One biased qubit and two modes with longitudinal and quadrature coupling

With Pauli matrices X, Y, Z and untruncated oscillators a and b, in units of a's quantum,
H = 0.1X + 0.25Z + a†a + b†b + 0.4Z(a + a†) + [0.8iYb† + h.c.].
Bound the ground energy E from below, by sums of squares and by constraints on the ground state's moments.

Bounds are rounded outwards (lower ones down, upper ones up). Gaps and percentages come from the printed numbers, unless stated otherwise.

H is real. A Ritz state with up to 10 quanta gives E ≤ −0.82435645, which is S ≈ 0.555 below the uncoupled level at −0.269. Dropping the squares A†A with A = 0.4Z + a and A†A with A = 0.8iY + b leaves −0.8 + 0.1X + 0.25Z, so E ≥ −1.0693, a gap of 0.44 S.

Any other squares A†A may be dropped too, if what remains acts on the qubit alone. Letting A combine a, a†, b, b† and qubit operators of the same symmetry gives −0.9447, closing 51% of that gap. Further terms in A, the best pair first, with the runners-up in brackets:
Xb and Xb†: −0.8665, 83% closed (in their place, the pair with Xa would reach about −0.8715 and that with iYb −0.9010).
iYb and iYb†: −0.8373, 95% closed (in their place, the pair with Zb would reach about −0.8441 and that with Za −0.8647).
Xa and Xa†: −0.8357, 95% closed (in their place, the pair with Za would reach about −0.8361 and that with Zb −0.8362).

Pruned and rounded, such a certificate is H = R + Σ Qᵢⱼvᵢ†vⱼ, with Q positive semidefinite and given by its lower triangle:
v = (1, iY, Z, a, a†, Xb, Xb†),
Q = [0.075; 0.026, 0.011; 0.125, 0.05, 0.704; −0.019, 0.007, 0.293, 0.98; 0.019, 0.007, 0.107, 0, 0.02; −0.057, −0.022, −0.688, −0.009, −0.126, 0.932; 0.057, 0.022, 0.112, 0.126, 0.009, 0, 0.068].
Expanding reproduces H's terms with oscillators, here up to adjoints:
Za: 0.293 + 0.107 = 0.4
iYb: −0.688 − 0.112 = −0.8
a†a: 0.98 + 0.02 = 1
b†b: 0.932 + 0.068 = 1
a: −0.019 + 0.019 = 0
iYa: −0.007 + 0.007 = 0
Xb: −0.057 + 0.057 = 0
Zb: 0.022 − 0.022 = 0
Xab: 0.126 − 0.126 = 0
Xb†a: −0.009 + 0.009 = 0
What remains is R = −0.878, so E ≥ −0.878. This short version closes 78% of the first gap.

Allowing every A that is linear in the oscillators is the same as minimizing ⟨H⟩ over moments of degree 2 with all ⟨A†A⟩ ≥ 0, and gives −0.8353. An eigenstate also has ⟨[H, O]⟩ = 0, which that optimum violates. Of the most violated cases, these four gain most, with shares from unrounded bounds:
[H, iYb] = 0.8 + 0.5Xb − iYb − 0.2Zb + 0.8(Xab + Xa†b) has the mean −0.046. Imposed alone, it closes 13% of what is left.
[H, Xb] = 0.8Z − Xb + 0.5iYb + 0.8i(Yab + Ya†b) − 1.6(Zb² − Zb†b) has the mean −0.032. Imposed alone, it closes under 1% of what is left.
[H, Za] = −0.4 − 0.2iYa − Za + 1.6(Xab − Xb†a) has the mean 0.013. Imposed alone, it closes under 1% of what is left.
[H, Zb] = −0.8X − 0.2iYb − Zb + 1.6(Xb² − Xb†b) has the mean 0.015. Imposed alone, it closes under 1% of what is left.
A ground state has ⟨O†[H, O]⟩ ≥ 0 as well, since O cannot lower its energy. The cases that limit the fourth moments are
O = a²: ⟨0.8Za†²a + 2a†²a²⟩ ≤ 0.
O = ab: ⟨0.8iYa†b†a + 0.4Za†b†b + 2a†b†ab⟩ ≤ 0.
O = b²: ⟨1.6iYb†²b + 2b†²b²⟩ ≤ 0.

In the table O runs over the products whose commutator fits the degree, and ⟨Oᵢ†[H, Oⱼ]⟩ is a positive matrix.
constraints | moments | lower bound | gap/S | time
degree 2: squares | 32 | −0.8353 | 0.020 | 10 ms
and [H, O] | 32 | −0.8315 | 0.013 | 10 ms
and O†[H, O] | 32 | −0.8315 | 0.013 | 20 ms
degree 4: squares alone | 145 | −0.8353 | 0.020 | 70 ms
and O†[H, O] for O = a², ab, b² | 145 | −0.82465 | 5.3e-4 | 50 ms
and [H, O] | 145 | −0.82453 | 3.1e-4 | 60 ms
and O†[H, O] | 145 | −0.82435700 | 9.9e-7 | 0.1 s
Squares of degree 4 alone gain nothing, as their quartic terms cannot cancel. The solver's residuals are bounded with the ground state's ‖aᵏψ‖ ≤ 0.4ᵏ and ‖bᵏψ‖ ≤ 0.8ᵏ, which follow from taking those powers for O. Maximizing ⟨H⟩ under the last row's constraints gives E ≤ −0.824302 with no trial state.

With ⟨H⟩ held below the Ritz bound, the sixth row encloses these moments of the equal mixture of ground states:
moment | first row's optimum (uncertified) | proved
⟨X⟩ | −0.162 | [−0.1627, −0.1617]
⟨Z⟩ | −0.542 | [−0.547, −0.544]
⟨Za⟩ | −0.213 | [−0.2103, −0.2096]
⟨iYb⟩ | 0.623 | [0.5922, 0.5931]
⟨a²⟩ | 0.085 | [0.0838, 0.0841]
⟨a†a⟩ | 0.064 | [0.0618, 0.0623]
⟨b†b⟩ | 0.420 | [0.3818, 0.3828]